Proving the ground-state spin of a seven-site cluster with 13 bonds as a hopping varies

The seven sites have one orbital each, and the 13 bonds are 1–2, 3–4–5–6–7, 1–3, 1–4, 1–5, 1–6, 1–7, 3–7, 4–6 and 5–7. The Hamiltonian is H = −t Σ hᵢⱼ + U Σ nᵢ↑nᵢ↓, where hᵢⱼ = Σσ (c†ᵢσ cⱼσ + h.c.) hops along a bond. Here t = −1 and U = 12, so energies are in units of |t|.

Let H(λ) be this Hamiltonian with the hopping on 1–4 and 1–7 multiplied by λ. E(S) is the finite model's lowest energy with six electrons and total spin S. Which spin is lowest at each point of 1.2 ≤ λ ≤ 2.4?

Lower bounds are rounded down, intervals where the spin is proved are rounded inwards, and those that contain a crossing outwards. Percentages come from the printed intervals.

Values on a grid prove nothing in between, but each E is a minimum of functions linear in λ, and so is concave. It therefore lies above the chord through any two lower bounds, between their points, and below the straight line ⟨H(λ)⟩ of any one trial state, whose slope is that state's hopping energy on the scaled bonds per unit λ. The lower bounds below come from verified Cholesky factorizations (the numbers of multiplets are 490 for S = 0 and 588 for S = 1; 0.9 s in all), and the lines from the lowest state at each point, rounded upwards.

λ | E(0) ≥ | line above E(0) | E(1) ≥ | line above E(1) | other spins ≥
1.2 | −4.4735 | −3.1756 − 1.0814λ | −4.6435 | −3.7448 − 0.7488λ | −4.5158
1.6 | −4.9648 | −2.7727 − 1.3699λ | −4.9813 | −2.9252 − 1.285λ | −4.8643
1.8 | −5.2520 | −2.5506 − 1.5007λ | −5.2529 | −2.6811 − 1.4287λ | −5.0874
1.85 | −5.3278 | −2.4939 − 1.5317λ | −5.3252 | −2.6182 − 1.4631λ | −5.1640
2 | −5.5643 | −2.3229 − 1.6206λ | −5.5522 | −2.4272 − 1.5624λ | −5.4034
2.4 | −6.2554 | −1.87 − 1.8271λ | −6.2251 | −1.9185 − 1.7943λ | −6.1063

The lines above E(1) from λ = 1.2 and 1.6 meet at λ ≈ 1.52853, at a height of −4.8894. The nearest rival chord, under E(0), is at −4.8770 there and clears both ends too, so S = 1 on that whole interval. Between λ = 2.4 and 2, the chord under E(1) minus the line −1.87 − 1.8271λ above E(0) goes from 0.02994 to −0.0280, which gives S = 0 from 2.4 down to 2.1934. The points were chosen one at a time, each near the middle of a long stretch that was still open. Using every interval's chords and the lines from its two ends, they decide this much:

point added | proved | share of the range left open
1.2 and 2.4 | S = 1 on (1.2, 1.42); S = 0 on (2.35, 2.4) | 78%
2 | S = 1 on (1.2, 1.47); S = 0 on (1.98, 2.19) and (2.2, 2.4) | 43%
1.8 | S = 1 on (1.2, 1.509) and (1.795, 1.805); S = 0 on (1.905, 2.193) and (2.194, 2.4) | 32%
1.6 | S = 1 on (1.2, 1.805); S = 0 on (1.905, 2.193) and (2.194, 2.4) | 8.4%
1.85 | S = 1 on (1.2, 1.8087); S = 0 on (1.8191, 2.193) and (2.1934, 2.4) | 0.90%

The triplet and the singlet cross somewhere in 1.8087 ≤ λ ≤ 1.8191. At λ = 1.8 their lines' slopes are −1.4287 and −1.5007, so raising λ favours the singlet.